Weighted Anderson clusters for the spin-(3/2, 3/2, ½) Heisenberg chain of edge-sharing pentagons

Each cell n ∈ ℤ has spins aₙ, bₙ and cₙ of lengths 3/2, 3/2 and ½ (ħ = 1), and

H = Σₙ [aₙ·bₙ₊₁ + bₙ·cₙ + cₙ·aₙ₊₁ − 1.5 aₙ·bₙ].

Bound the ground-state energy per cell, e, by sharing each coupling among its copies in a finite cluster, equally and then optimally.

Gaps come from the printed, rounded bounds.

If the translates of K add up to H, then e is at least K's lowest level. All bounds are verified and rounded outwards. On the consecutive sites a₁, b₁, c₁, a₂, b₂, c₂ (written a₁…c₂), equal shares give

K = a₁·b₂ + (1/2) (b₁·c₁ + b₂·c₂) + c₁·a₂ − (3/4) (a₁·b₁ + a₂·b₂).

The lowest sectors of K begin at −7.072 for total spin 0 (13 multiplets), −7.729 for 1 (33), −7.541 for 2 (41) and −7.118 for 3 (37). So e ≥ −7.729.

The lowest multiplet has ⟨b₁·c₁⟩ = 0.38 and ⟨b₂·c₂⟩ = −0.99; ⟨a₁·b₁⟩ = 2.10 and ⟨a₂·b₂⟩ = 2.02. To first order, moving part of a positive coupling to a copy with a higher mean, or of a negative coupling to a copy with a lower mean, raises the level. Optimizing and rounding gives

K = a₁·b₂ + b₁·c₁ + c₁·a₂ − 0.75 a₁·b₁ − 0.75 a₂·b₂.

The lowest sectors of K begin at −7.245 for total spin 0, −7.3404 for 1, −7.3404 for 2 and −7.205 for 3. So e ≥ −7.341. These shares leave c₂ out altogether. This cluster's −7.328 in the table below uses the shares before rounding.

Matrix-product states of bond dimension χ give e ≤ −6.184 (χ = 2), −6.643 (χ = 4), −6.773 (χ = 8), −6.834 (χ = 16), −6.858 (χ = 32) and −6.865 (χ = 48). For 6 of the 8 clusters tried, picked by their results, the table has the lower bound with equal shares, that level's total spin, and the bound with optimized shares. A gap is the distance to −6.865 as a fraction of |e| ≈ 6.865.

cluster | spins | states | equal shares | total spin | gap | optimized | gap | time
a₁…b₂ | 5 | 512 | −7.341 | 3/2 | 6.9% | −7.341 | 6.9% | 0.01 s
a₁…c₂ | 6 | 1024 | −7.729 | 1 | 13% | −7.328 | 6.7% | 0.06 s
c₁…c₃ | 7 | 2048 | −7.647 | ½ | 11% | −7.321 | 6.6% | 0.06 s
a₁…a₃ | 7 | 4096 | −7.649 | 3/2 | 11% | −7.327 | 6.7% | 0.3 s
b₁…b₃ | 7 | 4096 | −7.649 | 3/2 | 11% | −7.327 | 6.7% | 0.2 s
a₁…b₃ | 8 | 16384 | −7.204 | 1 | 4.9% | −7.098 | 3.4% | 0.6 s

So −7.098 ≤ e ≤ −6.865. The lower bound comes from the row a₁…b₃, by a separate certificate that is not printed. On c₁…c₃ optimizing gains 0.326. With the rest kept equal, reweighting bₙ·cₙ and cₙ·aₙ₊₁ alone recovers over 99.9% of the unrounded gain; aₙ·bₙ alone, under 0.1%.

On a₁…b₃, the rounded shares below, listed from left to right, prove e ≥ −7.099. This cluster's −7.098 in the table above uses the shares before rounding. At the optimum, some state of the lowest level gives all copies of a term one mean. The means are uncertified.

term | copies' means at equal shares | new shares | common mean at the optimum | trial state
aₙ·bₙ₊₁ | −3.07, −3.07 | 0.5, 0.5 | −3.003 | −2.845
bₙ·cₙ | −0.95, −0.56 | 0.42, 0.58 | −0.648 | −0.620
cₙ·aₙ₊₁ | −0.56, −0.95 | 0.58, 0.42 | −0.648 | −0.620
aₙ·bₙ | 1.96, 1.32, 1.96 | −0.36, −0.78, −0.36 | 1.867 | 1.854

With coupling J on aₙ·bₙ, the cluster a₁…c₂ has these rounded best shares. The upper bounds use χ ≤ 16.

J | equal-share bound | shares of bₙ·cₙ | aₙ·bₙ | e ≥ | e ≤
−0.375 | −5.727 | 0.7, 0.3 | −0.2, −0.175 | −5.681 | −5.232
−0.75 | −6.243 | 0.9, 0.1 | −0.4, −0.35 | −6.097 | −5.622
−2.25 | −9.307 | 1, 0 | −1.125, −1.125 | −8.808 | −8.302
−3 | −10.925 | 1, 0 | −1.5, −1.5 | −10.395 | −9.873